Weighted clusters for a compass-type model on the J₁–J₂–J₃ honeycomb lattice, K = (−1, −1, −0.6)

Spins 1/2 with Pauli matrices σ = (X, Y, Z) sit on the infinite J₁–J₂–J₃ honeycomb lattice. Its 2D cell has two sites (A1, A2), and A2(−1,0) is A2 shifted by (−1,0) cells. Each cell's twelve bonds form three symmetry classes:
class 1, K₁ = −1: x-bonds A1–A2, A1–A2(−1,0), A1–A2(0,−1) (first neighbours, making a connected net)
class 2, K₂ = −1: y-bonds A1–A1(1,0), A1–A1(0,1), A1–A1(1,−1), A2–A2(1,0), A2–A2(0,1), A2–A2(1,−1) (second neighbours, making separate nets)
class 3, K₃ = −0.6: x-bonds A1–A2(1,−1), A1–A2(−1,1), A1–A2(−1,−1) (third neighbours, making separate nets)
H = Σ K σᵞᵢσᵞⱼ counts each bond once. Here γ is the bond's own axis. Bound the ground-state energy per site, e.

Bounds are rounded outwards (lower ones down, upper ones up), and a tiny safety margin can shift even round values. Gaps and percentages come from the printed numbers.

Let k₁, k₂, k₃ be the means of ⟨σᵞσᵞ⟩ over each class. Then e = −1.5 k₁ − 3k₂ − 0.9 k₃. A site's half of its bonds splits by axis into anticommuting sums, with norms (2.4, 3) at A1. Their squares add, so e ≥ −√(2.4² + 3²) ≥ −3.8419.

Any state bounds e from above. These repeat a unit along the given cell vectors, perhaps with commuting or disjoint gates on top, so that interval arithmetic can evaluate them on the infinite lattice.
optimized unit | repeated by | e ≤
two unentangled spins | (1,0) (0,1) | −3 + 10⁻⁶
two spins with 12 commuting gates exp(−iθSᶻSᶻ), one a bond, in local axes | (1,0) (0,1) | −3.0896
one 16-site cluster | (3,−2) (1,2) | −3.0639
one 16-site cluster joined by four 4-site gates | (2,0) (2,−4) | −3.0804

For Anderson's cluster bound, spread one cell's total couplings, −3 for k₁, −6 for k₂ and −1.8 for k₃, over the matching terms in a cluster, to make an operator W. Averaged over its symmetry copies, ⟨W⟩ = 2e in the ground state, so e ≥ λ/2 for its lowest eigenvalue λ. The weights can be tuned, and other terms added with weights that cancel over equivalent places, since neither changes that average. These are six of 50 clusters tried with tuned weights, each the best trade-off of bound and simplicity in its size range, except IV, picked as a weaker contrast:
I, A1 with four of its twelve neighbours: A1, A2(−1,0), A2(0,−1), A1(−1,0), A1(0,−1)
II, A1 with six of its twelve neighbours: A1, A2, A2(−1,0), A2(0,−1), A2(−1,−1), A1(−1,0), A1(0,−1)
III, a 5-site simplex with four of its 19 neighbours: A1, A2, A1(1,0), A2(0,−1), A2(1,−1), A1(1,−1), A1(0,1), A1(1,1), A1(−1,1)
IV, a class-2 triangle with six of its 19 neighbours: A1, A1(1,0), A1(0,1), A2(1,0), A2(−1,0), A2(0,1), A2(0,−1), A2(1,−1), A2(−1,1)
V, a tetrahedron with seven of its 20 neighbours: A1, A2, A1(1,0), A1(1,−1), A1(0,1), A2(0,1), A2(−1,1), A2(1,0), A2(−1,0), A1(1,1), A1(−1,1)
VI, a square with ten of its 24 neighbours: A1, A1(1,0), A2(0,1), A2(−1,1), A2, A1(0,1), A2(1,0), A2(−1,0), A1(1,1), A1(−1,1), A2(0,−1), A1(0,2), A2(1,−1), A1(−1,2)

The table has certified lower bounds on e, with the number of free weights in brackets. The gap is from a row's best bound to the best trial state's energy, relative to that energy's magnitude, 3.0896.
cluster | sites | bonds by class | equal weights | tuned weights | added pair terms | added four-site terms | gap | seconds
I | 5 | 4+4+2 | −3.4846 | −3.4653 (3) | −3.3090 (9) | −3.3074 (24) | 7.0% | 0.1
II | 7 | 7+8+3 | −3.2703 | −3.2511 (8) | −3.2440 (24) | −3.2439 (165) | 5.0% | 0.9
III | 9 | 7+12+5 | −3.2908 | −3.1897 (11) | −3.1733 (42) | not run | 2.7% | 6
IV | 9 | 6+9+6 | −3.2465 | −3.2201 (2) | −3.2138 (6) | −3.1976 (12) | 3.5% | 0.7
V | 11 | 11+16+7 | −3.1809 | −3.1403 (16) | −3.1304 (72) | not run | 1.3% | 43
VI | 14 | 15+24+10 | −3.1584 | −3.1198 (12) | −3.1115 (57)* | not run | 0.71% | 64
A * marks a search that stopped early. On VI, tuned weights close 56% of the gap from −3.1584 and added pair terms 12%.

Number the sites of VI from 1 to 14. Each row's terms share its weight evenly.
for | terms | equal weight | mean in a ground state of that W | tuned weight
k₁ | 1–5, 2–5, 3–6, 4–6 | −0.8 | 0.153 | −1.5
k₁ | 1–8, 2–7, 3–9, 4–10 | −0.8 | 0.196 | −0.5
k₁ | 1–11, 2–13, 3–12, 4–14 | −0.8 | 0.183 | −0.4
k₁ | 5–6 | −0.2 | 0.120 | −0.5
k₁ | 7–9, 8–10 | −0.4 | 0.189 | −0.1
k₂ | 1–2, 3–4 | −0.5 | 0.879 | −0.8
k₂ | 1–6, 2–6, 3–5, 4–5 | −1 | 0.901 | −2.9
k₂ | 1–10, 2–9, 3–7, 4–8 | −1 | 0.901 | −0.3
k₂ | 5–7, 5–8, 6–9, 6–10 | −1 | 0.925 | −1.3
k₂ | 5–11, 5–13, 6–12, 6–14 | −1 | 0.935 | −1.6
k₂ | 7–13, 8–11, 9–12, 10–14 | −1 | 0.931 | 0.5
k₂ | 11–13, 12–14 | −0.5 | 0.945 | 0.4
k₃ | 1–4, 2–3 | −0.36 | 0.193 | −0.4
k₃ | 1–13, 2–11, 3–14, 4–12 | −0.72 | 0.170 | −0.4
k₃ | 5–9, 5–10, 6–7, 6–8 | −0.72 | 0.131 | −1
Equal weights let k₂ be 0.879 on 1–2 but 0.945 on the equivalent 11–13. Tuning gives these two terms the weights −0.40 and 0.20, and both means become 0.928 in a mixture of the tuned W's lowest states. With these rounded weights, interval Cholesky factorization proves W ≥ −6.2425, so e ≥ −3.1213. The table's −3.1198 comes from a separate certificate, with the weights tuned to seven decimals.

That optimum still tells apart operators that the lattice makes equivalent. Added terms equalize the set below, the best of up to four tried, using three of the 45 further free weights.
added terms | mean beforehand | weight
X₁X₃, X₂X₄ | 0.068 | −0.01
X₁X₇, X₂X₈, X₄X₉, X₃X₁₀ | 0.077 | 0.05
X₆X₁₁, X₆X₁₃, X₅X₁₂, X₅X₁₄ | 0.062 | −0.1
X₉X₁₃, X₁₀X₁₁, X₇X₁₂, X₈X₁₄ | 0.100 | 0.06
The 15 earlier weights are now −1.52, −0.44, −0.42, −0.57, −0.05, −0.71, −3, −0.14, −1.37, −1.7, 0.55, 0.37, −0.36, −0.37, −1.07. With this rounding, W ≥ −6.2382, so e ≥ −3.1191, a gain of 0.0022. The table's −3.1115 comes from a separate certificate, with all 57 free weights tuned to seven decimals.

The best lower bound is the table's entry for VI with added pair terms, whose certificate isn't printed. So −3.1115 ≤ e ≤ −3.0896, which is 0.0896 to 0.1115 below the unentangled state's −3. Diagonalizing 16 sites with periods (3,−2) (1,2) gives an uncertified −3.1027.
uncertified mean | optimum of cluster VI | best trial state | difference × coefficient in e
k₁ | 0.1319 | 0.0928 | 0.0587
k₂ | 0.9350 | 0.9668 | −0.0954
k₃ | 0.1194 | 0.0557 | 0.0573
The last column adds up to 0.0206, which differs from cluster VI's gap of 0.0219 as its optimum's means are only approximate.

Retuning cluster V, without added terms, at other values of K₂ gives these bounds, beside its uncertified means:
K₂ | e ≥ | k₁ | k₂ | k₃
−1.75 | −5.3087 | 0.06 | 0.99 | 0.05
−1.5 | −4.5716 | 0.08 | 0.98 | 0.06
−1.25 | −3.8431 | 0.10 | 0.96 | 0.09
−0.75 | −2.6299 | 0.76 | 0.35 | 0.76
−0.5 | −2.4762 | 0.96 | 0.12 | 0.96
0 | −2.4001 | 1.00 | 0.00 | 1.00
Used as a trial state at another K₂, the original ground state has energy e + (3k₂)(K₂ + 1), which can't be below that row's bound. Since e ≤ −3.0896, K₂ = −0.75 gives k₂ ≥ (−2.6299 + 3.0896)/0.75 ≥ 0.612 and K₂ = −1.75 gives k₂ ≤ (−5.3087 + 3.0896)/(−2.25) ≤ 0.987.